Lower bounds from spin-reflection positivity for 1,2,4,5-tetramethylenebenzene in the Pariser–Parr–Pople model

The molecule is C₁₀H₁₀, with the SMILES [CH2]C1=CC(=C)C(=C)C=C1[CH2]. Its 10 carbons, numbered in that order, have one π orbital each, and the 10 bonds are 1–2–3–4–5, 6–7, 8–9–10, 2–9, 4–6 and 6–8. The Hamiltonian is H = −t Σ hᵢⱼ + U Σ nᵢ↑nᵢ↓ + Σ Vᵢⱼ(nᵢ − 1)(nⱼ − 1), where hᵢⱼ = Σσ (c†ᵢσ cⱼσ + h.c.) hops along a bond. Here t = 2.4 eV and U = 8 eV. The geometry is idealized as flat, with bonds of 1.4 Å, regular rings and radial bonds from the rings. The last sum has each pair of atoms once. At r Å apart, Vᵢⱼ is the screened form U/(2√(1 + 0.6117r²)) rounded to 0.01 eV, which at the shortest distances gives 2.70 eV at 1.40 Å, 1.87 eV at 2.42 Å and 1.66 eV at 2.80 Å.

E(M) is the lowest energy of this finite lattice model with 10 π electrons and Sᶻ = M, that is, with total spin at least M. We certify these energies and the spin gap.

Bounds are rounded outwards (lower ones down, upper ones up), unless marked ≈. Differences and percentages come from the printed numbers, and errors marked < are rounded up.

Atoms 1, 3, 5, 6 and 9 form one sublattice, against five in the other, and we start from half the difference, M = 0. Exchange particles and holes for the down spins, with a sign on one sublattice. A state becomes a 252×252 matrix W, indexed by the occupations a of five up electrons and b of five down holes. H acts as L(W) = TW + WT + D∘W, where T is the spinless hopping, ∘ multiplies entries, and D(a, b) = ½Σᵢⱼ Vᵢⱼ(aᵢ − bᵢ)(aⱼ − bⱼ) with Vᵢᵢ = 8 eV. Moving one electron from atom 1 to 2 costs D = 8 − 2.7 = 5.3 eV. The matrix V has no eigenvalue below 4.59 eV, so the cross term −a·Vb is minus a Gram matrix.

Replacing a Hermitian W by |W| can't raise that term and changes no other, so some lowest state has W₀ ⪰ 0 (Lieb). If W ≻ 0 and L(W) ⪰ eW, then E(0) tr(W₀W) = tr(W₀L(W)) ≥ e tr(W₀W). This matrix form of Barta's bound needs only 252×252 factorizations for 63,504 amplitudes. The Hückel levels are ±5.527, ±3.883, ±3.127, ±1.483 and 0 (twice) eV. W = 1 has L(W) = 2T, so the lowest five give e ≈ 2×(−14.020) = −28.040 eV. The best determinant found gives −16.50597 eV and a converged Lanczos vector −17.89855 eV. Errors below are measured from the latter, as shares of the correlation energy between the two, 1.39258 eV.

The matrix exp(−βT) is a projected spin-density-wave state, and multiplying its entries by exp(−gD), a Jastrow factor, keeps it positive (β and g are in 1/eV). With tr W² = 1 and δ = 10⁻⁷ added to the diagonal, the largest e and the Rayleigh quotient bracket E(0) (a dash is below −100):

β | g = 0 | g = 0.02 | g = 0.05 | g = 0.07 | g = 0.1
0.2 | [−20.1, −15.1] | [−20.4, −14.6] | [−21.1, −13.6] | [−21.5, −12.8] | [−22.1, −11.6]
0.4 | [–, −16.97] | [−50, −17.23] | [−19.2, −17.19] | [−19.2, −16.90] | [−19.9, −16.1]
0.5 | [–, −16.8] | [−75, −17.29] | [−22.3, −17.55] | [−18.84, −17.46] | [−19.4, −16.93]
1 | [–, −15.8] | [–, −16.6] | [−46, −17.40] | [−33, −17.64] | [−27.8, −17.58]
2 | [–, −15.2] | [–, −16.0] | [−73, −17.01] | [−59, −17.35] | [−46, −17.45]
5 | [–, −15.0] | [–, −15.9] | [–, −16.90] | [–, −17.26] | [–, −17.38]

The best lower bound here, at β = 0.5 and g = 0.07, errs by 68%, and the best upper bound, at β = 1 and g = 0.07, by 19%. The latter state's own lower bound is worse than that of W = 1. Lanczos vectors grown from W = 1 needn't be positive, so δ is tuned for their lower bounds.

steps | least eigenvalue of W | δ | E(0) ≥ | error | E(0) ≤ | error
4 | −0.03 | 0.1 | −21.52 | 260% | −15.588 | 166%
8 | −0.003 | 0.03 | −19.30 | 101% | −17.739 | 11%
12 | −0.002 | 0.03 | −19.59 | 121% | −17.876 | 1.6%
16 | −3×10⁻⁴ | 0.003 | −18.17 | 19% | −17.8974 | 0.083%
24 | 9×10⁻⁵ | 10⁻⁴ | −17.923 | 1.8% | −17.89855 | <0.0008%
32 | 9×10⁻⁵ | 10⁻⁵ | −17.9002 | 0.12% | −17.89855 | <0.0008%

After 69 Lanczos steps, W's eigenvalues begin 0.633, 0.606, 0.210, 0.187 and 0.146. With δ = 10⁻⁷ it proves −17.89857 ≤ E(0) ≤ −17.89855 eV, in 0.4 s. Other sectors go the same way.

M | size of W | free electrons | E(M) ≥ | E(M) ≤ | E(M) − E(M − 1)
0 | 252 | −28.040 | −17.8986 | −17.8985 | –
1 | 210 | −28.040 | −17.7351 | −17.7350 | [0.1634, 0.1636]
2 | 120 | −25.074 | −16.0875 | −16.0874 | [1.6475, 1.6477]
3 | 45 | −18.820 | −12.1494 | −12.1493 | [3.9380, 3.9382]
4 | 10 | −11.054 | −6.8124 | −6.8123 | [5.3369, 5.3371]
5 | 1 | 0.000 | 0.0000 | 0.0000 | [6.8123, 6.8124]

So the ground state is a singlet, and the lowest state of higher spin is 0.1634 to 0.1636 eV above it, against 0.000 eV for free electrons.